Relaxation rate of a birth–death process with pairwise autocatalysis

A count n = 0, 1, 2, … rises by one at rate b(n) = 4 + 0.5n(n − 1) (inflow + pairwise autocatalysis) and falls by one at rate d(n) = 3n + n(n − 1) (decay + pairwise competition). Bound the generator's gap Δ, with no cut-off on n.

Bounds are rounded outwards (lower ones down, upper ones up). Percentages come from the printed bounds.

For any observable f, the differences f(n+1) − f(n) decay under a tridiagonal matrix whose row n is −d(n), a(n) = b(n) + d(n+1), −b(n+1). Constants drop out, so its lowest level is Δ. A positive trial vector with successive ratios v(n) gives Chen's Barta-type bound Δ ≥ inf κ(n), κ = a(n) − d(n)/v(n−1) − b(n+1)v(n).
With v = 1, κ = n + 3, and runs 3, 4, 5, 6, 7, 8, …. Its least value is at n = 0, so Δ ≥ 3.

From π(n+1)/π(n) = b(n)/d(n+1), the equilibrium π runs 0.302, 0.402, 0.201, 0.067, 0.020, 0.0056, …, with median 1. Hardy's inequality gives Δ ≥ 1/(4B), where B is the largest product of a tail's probability and the resistance Σ1/(πb) between it and the median. From the unrounded π, the largest on each side are 1/b(0) = 1/4 for n = 0 and 0.296 × 0.621 for n ≥ 2. So Δ ≥ 1/(4 × 0.25) ≥ 1.00.

To force κ ≥ x, take p(n) = b(n+1)v(n) from the pivots p(n) = a(n) − x − b(n)d(n)/p(n−1):
n | b | d | a | p at x = 4, rounded down | at 4.1, up
0 | 4 | 0 | 7 | 3 | 2.9
1 | 4 | 3 | 12 | 4 | 3.77
2 | 5 | 8 | 20 | 6 | 5.29
3 | 7 | 15 | 31 | 9.5 | 7.06
4 | 10 | 24 | 45 | 15.7 | 6.91
5 | 14 | 35 | 62 | – | −13
As p(4) ≥ b(5), continue with v = 1. Then κ(5 + j) − 4 ≥ j + 4 ≥ 0, so Δ ≥ 4. The pivot −13 shows that a finite block has a level at or below 4.1, so Δ ≤ 4.1.

The same two tests, with x optimized:
pivots kept | tail v | Δ ≥ | Δ ≤ | width over the best upper bound | seconds
2 | 1 | 3.53 | 5.23 | 42% | 0.02
4 | 1 | 3.975 | 4.26 | 7.0% | 0.02
6 | 1 | 4.0458 | 4.086 | 0.99% | 0.01
7 | 1 | 4.0521 | 4.068 | 0.39% | 0.02
9 | 1 | 4.05508 | 4.0572 | 0.052% | 0.02
11 | 1 | 4.05543 | 4.05575 | 0.0079% | 0.02
13 | 1 | 4.05548 | 4.05553 | 0.0012% | 0.01

So 4.05548 ≤ Δ ≤ 4.05553, a width of 0.0012% of the upper bound. Hardy reaches 25% of that bound, and v = 1 reaches 74%. The test function n has ⟨b⟩/Var n ≈ 4.618/1.092, about 1.04 times that bound (uncertified).